Sharing out the kinetic energy in H₇⁶⁺ as a piece of the simple cubic lattice

Nuclei 1–7, each of charge 1, are fixed at (0,0,1), (0,1,1), (1,0,1), (1,1,0), (1,1,1), (2,1,0) and (2,1,1), in units of 2. An electron in ℝ³, at distances r₁, …, r₇ from them, has H = −½Δ − 1/r₁ − … − 1/r₇ in atomic units. How well do fragments of fewer than 7 nuclei bound its ground energy E from below?

Bounds are rounded outwards (lower ones down, upper ones up). Gaps, and the percentages of them closed, come from the printed bounds.

The point group C₂ makes the sites within {1,6}, {2,7} and {3,4} equivalent. The distances are
site | to 1 | to 2 | to 3 | to 4 | to 5 | to 6 | to 7
1 | 0 | 2 | 2 | 3.46 | 2.83 | 4.90 | 4.47
2 | 2 | 0 | 2.83 | 2.83 | 2 | 4.47 | 4
3 | 2 | 2.83 | 0 | 2.83 | 2 | 3.46 | 2.83
5 | 2.83 | 2 | 2 | 2 | 0 | 2.83 | 2

If H is an average of Hamiltonians with charges on fewer sites, E is at least the average of their ground energies, since H's ground state is a trial state for each of these fragments. If each fragment's weight is shared among its images under C₂, it's enough to match the total charges 2 on {1,6}, 2 on {2,7}, 2 on {3,4} and 1 on {5}. Single atoms do best with charge 7 each and the weights 2/7, 2/7, 2/7 and 1/7, which gives E ≥ −24.5. For more sites, a search with linear programs picks weights, and charges in steps of 0.5. Beyond pairs it skips some sets of sites, favouring the most spread out. Pairs are certified in spheroidal coordinates, larger fragments by Birman–Schwinger.

With nearest-neighbour pairs:
−½Δ − 3/r₁ − 4/r₂ (sites 2 apart) ≥ −9.51, weight 1/6
−½Δ − 3/r₁ − 4/r₃ (sites 2 apart) ≥ −9.51, weight 1/2
−½Δ − 4/r₂ − 3/r₅ (sites 2 apart) ≥ −9.51, weight 1/3
The charges add up: (1/6)(3) + (1/2)(3) = 2 on {1,6}; (1/6)(4) + (1/3)(4) = 2 on {2,7}; (1/2)(4) = 2 on {3,4}; (1/3)(3) = 1 on {5}. So E ≥ −(1/6)(9.51) − (1/2)(9.51) − (1/3)(9.51) ≥ −9.51.

With all pairs:
−½Δ − 3.5/r₁ − 3.5/r₅ (sites 2.83 apart) ≥ −7.38, weight 2/7
−½Δ − 3.5/r₁ − 3.5/r₇ (sites 4.47 apart) ≥ −6.91, weight 2/7
−½Δ − 3.5/r₂ − 3.5/r₇ (sites 4 apart) ≥ −7.01, weight 1/7
−½Δ − 3.5/r₃ − 3.5/r₄ (sites 2.83 apart) ≥ −7.38, weight 2/7
The charges add up: (2/7)(3.5) + (2/7)(3.5) = 2 on {1,6}; (2/7)(3.5) + (1/7)(7) = 2 on {2,7}; (2/7)(7) = 2 on {3,4}; (2/7)(3.5) = 1 on {5}. So E ≥ −(2/7)(7.38) − (2/7)(6.91) − (1/7)(7.01) − (2/7)(7.38) ≥ −7.20.

With triples:
−½Δ − 2/r₁ − 2/r₅ − 2/r₆ (sites 2.83, 4.90, 2.83 apart) ≥ −3.45, weight 1/3
−½Δ − 2.5/r₁ − 2.5/r₅ − 2.5/r₆ ≥ −4.93, weight 2/15
−½Δ − 2.5/r₂ − 2.5/r₃ − 2.5/r₄ (sites 2.83, 2.83, 2.83 apart) ≥ −5.00, weight 4/15
−½Δ − 2.5/r₂ − 2.5/r₃ − 2.5/r₇ (sites 2.83, 4, 2.83 apart) ≥ −4.94, weight 4/15
The charges add up: (1/3)(4) + (2/15)(5) = 2 on {1,6}; (4/15)(2.5) + (4/15)(5) = 2 on {2,7}; (4/15)(5) + (4/15)(2.5) = 2 on {3,4}; (1/3)(2) + (2/15)(2.5) = 1 on {5}. So E ≥ −(1/3)(3.45) − (2/15)(4.93) − (4/15)(5.00) − (4/15)(4.94) ≥ −4.46.

With quadruples:
−½Δ − 1.5/r₁ − 1/r₂ − 1.5/r₅ − 1.5/r₆ (sites 2, 2.83, 4.90, 2, 4.47, 2.83 apart) ≥ −2.80, weight 6/17
−½Δ − 2/r₁ − 1.5/r₃ − 2/r₅ − 2/r₆ (sites 2, 2.83, 4.90, 2, 3.46, 2.83 apart) ≥ −4.31, weight 4/17
−½Δ − 2/r₂ − 2/r₃ − 2/r₄ − 2/r₇ (sites 2.83, 2.83, 4, 2.83, 2.83, 2.83 apart) ≥ −4.29, weight 7/17
The charges add up: (6/17)(3) + (4/17)(4) = 2 on {1,6}; (6/17)(1) + (7/17)(4) = 2 on {2,7}; (4/17)(1.5) + (7/17)(4) = 2 on {3,4}; (6/17)(1.5) + (4/17)(2) = 1 on {5}. So E ≥ −(6/17)(2.80) − (4/17)(4.31) − (7/17)(4.29) ≥ −3.77.

All 7 nuclei together, with 9 Sturmian shells each, give −3.326 ≤ E ≤ −3.311 in 2.0 s. Gaps are measured from −3.311.
fragments | site sets tried | lower | gap/(−E) | previous gap closed | added time
atoms | 4 | −24.5 | 640% | – | –
nearest-neighbour pairs | 4 | −9.51 | 187% | 71% | 0.4 s
all pairs | 11 | −7.20 | 117% | 37% | 0.5 s
triples | 12 | −4.46 | 35% | 70% | 18 s
quadruples | 10 | −3.77 | 14% | 60% | 23 s

By weight, the chosen pairs are 3.47 apart, against 2.88 over all 21 pairs. Searching again without one pair and its equivalents takes −7.20 to −7.28 for {1,5}, −7.26 for {3,4}, −7.25 for {2,7} and −7.20 for {1,7}. The pair bound lets each fragment choose its own state, with these uncertified moments:
state | ⟨−½Δ⟩ | ⟨1/r⟩ at 1,6 | ⟨1/r⟩ at 2,7 | ⟨1/r⟩ at 3,4 | ⟨1/r⟩ at 5
{1,5}, charges 3.5, 3.5 | 6.08 | 1.92 | – | – | 1.92
{1,7}, charges 3.5, 3.5 | 6.12 | 1.86 | 1.86 | – | –
{2,7}, charges 3.5, 3.5 | 6.12 | – | 1.87 | – | –
{3,4}, charges 3.5, 3.5 | 6.08 | – | – | 1.92 | –
all 7 | 0.63 | 0.406 | 0.493 | 0.600 | 0.950
On average they pay 6.10 of kinetic energy for 13.3 of attraction, where the real state pays 0.63 for 3.9.

The nuclei repel by at least 7.953, so the −7.20 from all pairs, unlike the atoms' bound, puts this geometry above −0.5, the energy of hydrogen and 6 distant bare nuclei.